Josephson array with an opposing second harmonic on the rectangular lattice: moment bootstrap

On the infinite rectangular lattice, each site has a phase θ and an integer charge n = −i∂/∂θ. A site has 2 horizontal bonds and 2 vertical bonds. With θ_ij = θ_i − θ_j,
H = ½ Σ n_i² − 0.2 Σ_horizontal cos θ_ij + 0.1 Σ_horizontal cos 2θ_ij − 0.1 Σ_vertical cos θ_ij + 0.05 Σ_vertical cos 2θ_ij.
Bound the ground-state energy per site, e.

Bounds and proved ranges are rounded outwards (lower ends down, upper ends up). Gaps come from the rounded bounds.

A first lower bound is an uncertainty relation. Let C + iS = 0.2 Σ_horizontal exp i(θ − θ_j) + 0.1 Σ_vertical exp i(θ − θ_j) around a site, so that C² + S² ≤ 0.36. For A = n − i(2/3)S, A†A ≥ 0 reads n² ≥ (2/3)C − (4/9)S². Bounding each cos 2θ_ij by ±1, a site's energy is at least ½n² − ½C − 0.15 ≥ (2/9)C² − (1/6)C − 0.23, so e ≥ −0.26125.

Trial states give the upper bounds −0.0041 from a mean-field product with |⟨exp iθ⟩| = 0.39; −0.0149 from a product of clusters of 4 sites.

The bootstrap works with the moments of a large periodic lattice's ground state, which stays a ground state when averaged over the space group, complex conjugation, the global phase and (θ, n) → (−θ, −n). Let 1 be a neighbour of site 0 across a horizontal bond and 2 be a neighbour across a vertical bond, with a prime for another such neighbour, and average over the choices. Products are Weyl-ordered. Then
e = ½⟨n²⟩ − 0.2⟨cos(θ₀ − θ₁)⟩ − 0.1⟨cos(θ₀ − θ₂)⟩ + 0.1⟨cos(2θ₀ − 2θ₁)⟩ + 0.05⟨cos(2θ₀ − 2θ₂)⟩.
Minimizing this under constraints that the ground state obeys gives a lower bound. For any operators O, the matrix ⟨O†O′⟩ is positive (positivity), and ⟨[H, O]⟩ = 0 (stationarity). As no O can lower the energy, the matrix G(O, O′) = ½⟨O†[H, O′] + O′†[H, O]⟩ is positive too (stability). For example,
⟨[H, n₀ exp i(θ₀ − θ₁)]⟩ = −0.1 + 0.1⟨cos(θ₀ − θ₁)⟩ − 0.1⟨cos(θ₁ − θ₁′)⟩ − 0.1⟨cos(θ₁ − θ₂)⟩ − ⟨n₀n₁ cos(θ₀ − θ₁)⟩ + ⟨n₀² cos(θ₀ − θ₁)⟩ + 0.1⟨cos(2θ₀ − 2θ₁)⟩ − 0.1⟨cos(3θ₀ − 3θ₁)⟩ + 0.1⟨cos(θ₀ + θ₁ − 2θ₁′)⟩ + 0.1⟨cos(θ₀ + θ₁ − 2θ₂)⟩ + 0.1⟨cos(2θ₀ − θ₁ − θ₁′)⟩ + 0.1⟨cos(2θ₀ − θ₁ − θ₂)⟩ − 0.1⟨cos(3θ₀ − θ₁ − 2θ₁′)⟩ − 0.1⟨cos(3θ₀ − θ₁ − 2θ₂)⟩ = 0
⟨[H, n₀ exp i(θ₀ − θ₂)]⟩ = −0.05 + 0.05⟨cos(θ₀ − θ₂)⟩ − 0.2⟨cos(θ₁ − θ₂)⟩ − 0.05⟨cos(θ₂ − θ₂′)⟩ − ⟨n₀n₂ cos(θ₀ − θ₂)⟩ + ⟨n₀² cos(θ₀ − θ₂)⟩ + 0.05⟨cos(2θ₀ − 2θ₂)⟩ − 0.05⟨cos(3θ₀ − 3θ₂)⟩ + 0.2⟨cos(θ₀ − 2θ₁ + θ₂)⟩ + 0.05⟨cos(θ₀ + θ₂ − 2θ₂′)⟩ + 0.2⟨cos(2θ₀ − θ₁ − θ₂)⟩ + 0.05⟨cos(2θ₀ − θ₂ − θ₂′)⟩ − 0.2⟨cos(3θ₀ − 2θ₁ − θ₂)⟩ − 0.05⟨cos(3θ₀ − θ₂ − 2θ₂′)⟩ = 0
G(n, n) = 0.2⟨cos(θ₀ − θ₁)⟩ + 0.1⟨cos(θ₀ − θ₂)⟩ − 0.4⟨cos(2θ₀ − 2θ₁)⟩ − 0.2⟨cos(2θ₀ − 2θ₂)⟩
G(exp(iθ), exp(iθ)) = 1/2
G(n exp(iθ), n exp(iθ)) = 1/8 + (3/2)⟨n²⟩ + 0.2⟨cos(θ₀ − θ₁)⟩ + 0.1⟨cos(θ₀ − θ₂)⟩ − 0.4⟨cos(2θ₀ − 2θ₁)⟩ − 0.2⟨cos(2θ₀ − 2θ₂)⟩
G(exp(iθ), n exp(iθ)) = 1/4 + ⟨n²⟩

The first rung is positivity for the operators 1, n₀, and n_j and exp ±iθ_0j for the 4 neighbours j of site 0. Later rungs add stationarity and stability, which grow with the moments in use, and these groups of operators (not counting any that the first rung has):
phases (50 operators): exp iθ, exp 2iθ within three steps
far (32 operators): n and exp iθ_ij on bonds with an end within one step
two-step (28 operators): exp iθ_ik for two-step paths ijk that contain site 0
doubles (44 operators): exp 2iθ_ij on bonds at site 0, and exp ±i(θ_ji + θ_jk) for paths ijk that contain site 0
kicks (26 operators): exp iθ_i times 1, n_i, n_j or exp iθ_ij on the same bonds
currents (16 operators): n_i exp ±iθ_ij there
Each dual certificate is checked in interval arithmetic. Its residual is controlled by a priori bounds from ⟨n²⟩ ≤ 0.91, which holds because e is at most the energy of n = 0.

Each row keeps the earlier constraints. Where there was a choice, the first column shows the gap that each candidate would leave, and the best was taken. Gaps to −0.0149 are relative to the best trial state's gain over the state n = 0, which is 0.0149.
gap if added | added | moments | largest matrix | e ≥ | gap | seconds (other candidates excluded)
– | first rung | 16 | 14 | −0.1937 | 1200% | 0.02
phases 1200%, far 1187%, two-step 1142%, doubles 362%, kicks 293%, currents 310%, stationarity 1200%, stability 1200% | kicks | 51 | 26 | −0.0585 | 293% | 0.03
phases 256%, far 293%, two-step 273%, doubles 293%, currents 289%, stationarity 238%, stability 274% | stationarity | 51 | 26 | −0.0504 | 238% | 0.03
phases 213%, far 238%, two-step 219%, doubles 238%, currents 238%, stability 235% | phases | 123 | 46 | −0.0466 | 213% | 0.06
far 213%, two-step 208%, doubles 213%, currents 213%, stability 211% | two-step | 161 | 46 | −0.0459 | 208% | 0.09
far 205%, doubles 207%, currents 195%, stability 205% | currents | 175 | 58 | −0.0439 | 195% | 0.1
far 192%, doubles 162%, stability 186% | doubles | 352 | 102 | −0.0390 | 162% | 0.4
far 154%, stability 142% | stability | 1096 | 102 | −0.0360 | 142% | 2
– | far | 1405 | 134 | −0.0355 | 138% | 5
The last rung has 95 stationarity equations. Its gap is 183% without doubles, 174% without currents, 156% without two-step, 154% without stability, 154% without stationarity, 142% without far, 141% without phases and 141% without kicks.

Some optimal moments of the first and last rungs follow. They are uncertified, and quantities at an optimum use their unrounded values. Extremizing a moment on the last rung, with the energy held below the best trial state's, proves a range for it. A dash marks a first-rung moment that isn't in e, or a range that wasn't calculated.
moment | first rung | last rung | proved range
⟨n²⟩ | 0.03 | 0.11 | 0.02 to 0.24
⟨cos(θ₀ − θ₁)⟩ | 0.29 | 0.31 | 0.07 to 0.45
⟨cos(θ₀ − θ₂)⟩ | 0.27 | 0.26 | −0.06 to 0.43
⟨n₀n₁⟩ | – | −0.031 | –
⟨cos(2θ₀ − 2θ₁)⟩ | −0.837 | −0.013 | –
At the last optimum, G(exp(iθ), n exp(iθ))² ≤ G(exp(iθ), exp(iθ)) G(n exp(iθ), n exp(iθ)) reads 0.359² ≤ 0.500 × 0.386. In all, −0.0355 ≤ e ≤ −0.0149. Fitted to the last rung's moments, the operator A ≈ n₀ − 0.22i Σ_horizontal sin θ_0j − 0.14i Σ_vertical sin θ_0j + 0.066i Σ_horizontal sin 2θ_0j + 0.028i Σ_vertical sin 2θ_0j has ⟨A†A⟩ = 0.0028 before rounding, against 0.11 for its first term alone, so its square is a nearly tight constraint.

With kicks, stationarity, phases, two-step and currents added, at other Josephson couplings:
factor | e ≥ | trial state's e | ⟨n²⟩
1/4 | −0.0023 | −0.0009 | 0.0004 to 0.020
1/2 | −0.0093 | −0.0038 | 0.001 to 0.084
2 | −0.170 | −0.114 | 0.10 to 0.45
4 | −0.480 | −0.412 | 0.26 to 0.62